Density-matrix bounds for H₂GeNH₂ as its N–H bonds stretch, (7e, 6o)

The model geometry is Cs, with these bond lengths in Å: Ge–N 1.84; N–H1, N–H2 1.01; Ge–H3, Ge–H4 1.55. Angles: H1–N–Ge 118°, H3–Ge–N 105°. Dihedrals: H1–N–Ge–H3 169°, H2–N–Ge–H3 −54°. From there N–H1 and N–H2 are set to r = 0.9, 1.01, 1.2, 1.5, 1.7, 2 and 2.5 Å, the pieces moving rigidly. At each point H is the Coulomb Hamiltonian of 7 electrons in the 6 natural orbitals of a ²A′ CASSCF/cc-pVDZ solution, with 18 inner orbitals (13 a′, 5 a″) kept full. This finite model is defined by its integrals in double precision, and its lower bounds say nothing about the continuum.

Orbitals at 1.01 Å (Cs labels; main atomic weights):
1 (a′): π(Ge–N); N 2p 77%, Ge 4p 14%
2 (a′): σ(N–H); N 2p 45%, H1/H2 1s 36%
3 (a″): σ(N–H); N 2p 60%, H1/H2 1s 39%
4 (a′): on Ge; Ge 4p 62%, Ge 4s 19%
5 (a′): σ*(N–H); H1/H2 1s 55%, N 2s 19%
6 (a″): σ*(N–H); H1/H2 1s 57%, N 2p 36%

E(r) is H's lowest doublet eigenvalue, in millihartree (mEh) from −2132.080 hartree. The correlation energy will mean its depth below Φ, the high-spin determinant of these orbitals with most weight in that state. How do the lower bounds hold up along this path, and what do they prove about its shape?

Energy bounds are rounded outwards (lower ones down, upper ones up). The gaps and percentages that follow come from the printed numbers.

⟨H⟩ is linear in the one- and two-electron density matrices (the moments), so its minimum under conditions that every state obeys is a lower bound, here certified in interval arithmetic. The minimizing moments are called the optimum. With annihilators a, occupations n = a†a and their total N, ⟨B†B⟩ ≥ 0 for any linear combination B of monomials aa (D), a†a† (Q) or a†a (G). For aaa (T1) or a†aa (T2), the three-electron terms cancel in ⟨B†B + BB†⟩ ≥ 0. With S_z = S = 1/2, the sum rules are ⟨X(N↑ − 4)⟩ = ⟨X(N↓ − 3)⟩ = ⟨XS₊⟩ = 0 for X = 1 or a†a.

Full CI gives the trial state Ψ (²A′), which is numerically exact, so the gaps below are the lower bounds' own slack.
r | natural occupations | weight of Φ | correlation energy | E ≤
0.9 Å | 2.00 1.99 1.99 1.00 0.01 0.01 | 0.99 | 36.7 | −12.513
1.01 Å | 2.00 1.98 1.98 1.00 0.02 0.02 | 0.98 | 43.8 | −43.930
1.2 Å | 2.00 1.97 1.96 1.00 0.04 0.03 | 0.96 | 58.8 | −9.906
1.5 Å | 1.99 1.91 1.90 1.00 0.10 0.09 | 0.91 | 91.9 | 99.032
1.7 Å | 1.99 1.83 1.82 1.00 0.20 0.16 | 0.83 | 124 | 160.678
2 Å | 1.97 1.65 1.61 1.00 0.40 0.36 | 0.57 | 208 | 207.338
2.5 Å | 2.00 1.63 1.30 1.00 0.70 0.37 | 0.43 | 278 | 219.898
At 2 Å and 2.5 Å, Φ is a poor reference. It may lie well above the Hartree–Fock determinant, which would make the relative gaps there look smaller.

Lower bounds, with each gap as a share of the correlation energy:
r | DQ | DQG | DQG+T1 | DQG+T1+T2
0.9 Å | −106.3 (256%) | −13.655 (3.1%) | −12.750 (0.65%) | −12.540 (0.074%)
1.01 Å | −155.3 (254%) | −45.421 (3.4%) | −44.268 (0.77%) | −43.971 (0.094%)
1.2 Å | −158.6 (253%) | −12.17 (3.9%) | −10.541 (1.1%) | −9.993 (0.15%)
1.5 Å | −122 (241%) | 94.73 (4.7%) | 97.510 (1.7%) | 98.788 (0.27%)
1.7 Å | −122 (228%) | 154.07 (5.3%) | 158.39 (1.8%) | 160.247 (0.35%)
2 Å | −137 (166%) | 196.79 (5.1%) | 203.41 (1.9%) | 206.426 (0.44%)
2.5 Å | −89 (111%) | 213.81 (2.2%) | 218.284 (0.58%) | 219.607 (0.10%)
mean seconds | 0.1 | 0.2 | 0.4 | 2.7

Next is the DQG optimum, uncertified. An eigenvalue is the least value of a condition's mean square over B with coefficients of norm 1 (– if above −10⁻⁵). At 2.5 Å another doublet is so close that the optimum may resemble a mixture of states.
r | DQG gap | largest difference from Ψ's occupations | T1 eigenvalue | T2 eigenvalue | gap closed by T1
0.9 Å | 1.142 | 0.0011 | −0.0012 | −0.0018 | 79%
1.01 Å | 1.491 | 0.0018 | −0.0017 | −0.0026 | 77%
1.2 Å | 2.264 | 0.0040 | −0.0031 | −0.0047 | 72%
1.5 Å | 4.302 | 0.011 | −0.0087 | −0.013 | 65%
1.7 Å | 6.608 | 0.020 | −0.019 | −0.030 | 65%
2 Å | 10.548 | 0.043 | −0.049 | −0.083 | 63%
2.5 Å | 6.088 | 0.023 | −0.049 | −0.080 | 73%

At 1.01 Å, Ψ has the leading weights |222100⟩ 0.980, |211111⟩ 0.0077, |220102⟩ 0.0045 (digits are occupations of that point's natural orbitals, in order). The DQG optimum violates T2, for example on orbitals 2 [σ(N–H)] and 5, 6 [σ*(N–H)]. Take B₁ = a†₅↑a₆↓a₂↓ and B₂ = a†₆↑a₅↓a₂↓ (braces are anticommutators).
rounded mean of | Ψ | DQG
{B₁†, B₁} = n₂↓(1−n₅↑)n₆↓ + (1−n₂↓)n₅↑(1−n₆↓) = n₅↑ − n₂↓n₅↑ + n₂↓n₆↓ − n₅↑n₆↓ | 0.0094 | 0.0106
{B₂†, B₂} = n₂↓n₅↓(1−n₆↑) + (1−n₂↓)(1−n₅↓)n₆↑ | 0.0017 | −0.0002
{B₁†, B₂} = −[n₂↓ + (1−n₂↓)]a†₆↑a†₆↓a₅↓a₅↑ = −a†₆↑a†₆↓a₅↓a₅↑ | −0.0036 | −0.0038
The last column's −0.0002 for B₂ is already impossible, and the cross term makes it worse. For B = B₁ + 2B₂, ⟨B†B + BB†⟩ = 0.0106 − 4×0.0002 − 4×0.0038 = −0.0054, against 0.0018 in Ψ. Alone, this 2×2 block gives E ≥ −45.343, closing 5.2% of the gap.

That optimum also violates T1, for example on orbitals 2, 3 [σ(N–H)] and 5 [σ*(N–H)]. Take B₁ = a₅↓a₃↓a₃↑ and B₂ = a₅↓a₂↓a₂↑.
rounded mean of | Ψ | DQG
{B₁†, B₁} = n₃↑n₃↓n₅↓ + (1−n₃↑)(1−n₃↓)(1−n₅↓) = 1 − n₃↑ − n₃↓ − n₅↓ + n₃↑n₃↓ + n₃↑n₅↓ + n₃↓n₅↓ | 0.0093 | 0.0093
{B₂†, B₂} = n₂↑n₂↓n₅↓ + (1−n₂↑)(1−n₂↓)(1−n₅↓) | 0.0017 | −0.0002
{B₁†, B₂} = [n₅↓ + (1−n₅↓)]a†₃↑a†₃↓a₂↓a₂↑ = a†₃↑a†₃↓a₂↓a₂↑ | 0.0035 | 0.0036
The last column's −0.0002 for B₂ is already impossible, and the cross term makes it worse. For B = B₁ − 2B₂, ⟨B†B + BB†⟩ = 0.0093 − 4×0.0002 − 4×0.0036 = −0.0059, against 0.0021 in Ψ. Alone, this 2×2 block gives E ≥ −45.353, closing 4.6% of the gap.

At 2 Å, where the DQG gap is largest in mEh, Ψ has the leading weights |222100⟩ 0.571, |221110⟩ 0.106, |202102⟩ 0.082. The DQG optimum violates T2, for example on orbitals 2 [π(Ge–N)], 3 [σ(N–H)], 5 [σ*(N–H)] and 6 [π*(Ge–N)]. Take B₁ = a†₃↓a₂↓a₂↑, B₂ = a†₅↑a₆↑a₂↑ and B₃ = a†₃↓a₆↓a₂↑.
rounded mean of | Ψ | DQG
{B₁†, B₁} = n₂↑n₂↓(1−n₃↓) + (1−n₂↑)(1−n₂↓)n₃↓ = n₃↓ + n₂↑n₂↓ − n₂↑n₃↓ − n₂↓n₃↓ | 0.262 | 0.218
{B₂†, B₂} = n₂↑(1−n₅↑)n₆↑ + (1−n₂↑)n₅↑(1−n₆↑) | 0.064 | 0.077
{B₃†, B₃} = n₂↑(1−n₃↓)n₆↓ + (1−n₂↑)n₃↓(1−n₆↓) | 0.019 | 0.013
{B₁†, B₂} = [n₂↑ + (1−n₂↑)]a†₂↓a†₅↑a₆↑a₃↓ = a†₂↓a†₅↑a₆↑a₃↓ | −0.095 | −0.080
{B₁†, B₃} = [n₂↑(1−n₃↓) − (1−n₂↑)n₃↓]a†₂↓a₆↓ = (n₂↑ − n₃↓)a†₂↓a₆↓ | −0.016 | −0.014
{B₂†, B₃} = −[n₂↑ + (1−n₂↑)]a†₃↓a†₆↑a₆↓a₅↑ = −a†₃↓a†₆↑a₆↓a₅↑ | 0.008 | −0.031
For B = B₁ + 2B₂ + 3B₃, the last column gives ⟨B†B + BB†⟩ = 0.218 + 4×0.077 + 9×0.013 − 4×0.080 − 6×0.014 − 12×0.031 = −0.133, against 0.309 in Ψ. Alone, this 3×3 block gives E ≥ 196.81, closing 0.2% of the gap.

That optimum also violates T1, for example on orbitals 2 [π(Ge–N)], 3 [σ(N–H)], 4 [nonbonding], 5 [σ*(N–H)] and 6 [π*(Ge–N)]. Take B₁ = a₆↑a₅↑a₃↓ and B₂ = a₆↑a₄↑a₂↓.
rounded mean of | Ψ | DQG
{B₁†, B₁} = n₃↓n₅↑n₆↑ + (1−n₃↓)(1−n₅↑)(1−n₆↑) = 1 − n₃↓ − n₅↑ − n₆↑ + n₃↓n₅↑ + n₃↓n₆↑ + n₅↑n₆↑ | 0.025 | 0.016
{B₂†, B₂} = n₂↓n₄↑n₆↑ + (1−n₂↓)(1−n₄↑)(1−n₆↑) | 0.026 | 0.012
{B₁†, B₂} = [n₆↑ + (1−n₆↑)]a†₃↓a†₅↑a₄↑a₂↓ = a†₃↓a†₅↑a₄↑a₂↓ | 0.010 | 0.024
In the last column the cross term's size exceeds the Cauchy–Schwarz limit √(0.016×0.012) = 0.014. For B = B₁ − B₂, ⟨B†B + BB†⟩ = 0.016 + 0.012 − 2×0.024 = −0.020, against 0.031 in Ψ. Alone, this 2×2 block gains next to nothing.

At 2.5 Å, Ψ has the leading weights |222100⟩ 0.429, |221110⟩ 0.177, |220120⟩ 0.174. The DQG optimum violates T1, for example on orbitals 2 [π(Ge–N)], 3 [σ(N–H)], 5 [σ*(N–H)] and 6 [π*(Ge–N)]. Take B₁ = a₆↓a₅↑a₂↓ and B₂ = a₆↑a₃↓a₂↓.
rounded mean of | Ψ | DQG
{B₁†, B₁} = n₂↓n₅↑n₆↓ + (1−n₂↓)(1−n₅↑)(1−n₆↓) = 1 − n₂↓ − n₅↑ − n₆↓ + n₂↓n₅↑ + n₂↓n₆↓ + n₅↑n₆↓ | 0.040 | 0.012
{B₂†, B₂} = n₂↓n₃↓n₆↑ + (1−n₂↓)(1−n₃↓)(1−n₆↑) | 0.008 | 0.000
{B₁†, B₂} = [n₂↓ + (1−n₂↓)]a†₅↑a†₆↓a₆↑a₃↓ = a†₅↑a†₆↓a₆↑a₃↓ | −0.005 | 0.015
In the last column B₂ has a mean square of about zero, which by Cauchy–Schwarz leaves no room for such a cross term. For B = B₁ − B₂, ⟨B†B + BB†⟩ = 0.012 + 0.000 − 2×0.015 = −0.018, against 0.058 in Ψ. Alone, this 2×2 block, the better of two tried, gives E ≥ 213.85, closing 0.7% of the gap.

One point's lower bound and another's upper bound enclose E(2.5 Å) − E(1.01 Å), which the trial energies put at 263.828.
conditions | at least | at most | width over that
DQG | 213.81 − (−43.930) = 257.74 | 219.898 − (−45.421) = 265.319 | 2.9%
DQG+T1 | 218.284 − (−43.930) = 262.214 | 219.898 − (−44.268) = 264.166 | 0.74%
DQG+T1+T2 | 219.607 − (−43.930) = 263.537 | 219.898 − (−43.971) = 263.869 | 0.13%
DQG proves that 1.01 Å is the lowest of these points in this orbital space, whereas DQ cannot rule out 0.9 Å, 1.2 Å, 1.5 Å, 1.7 Å, 2 Å or 2.5 Å.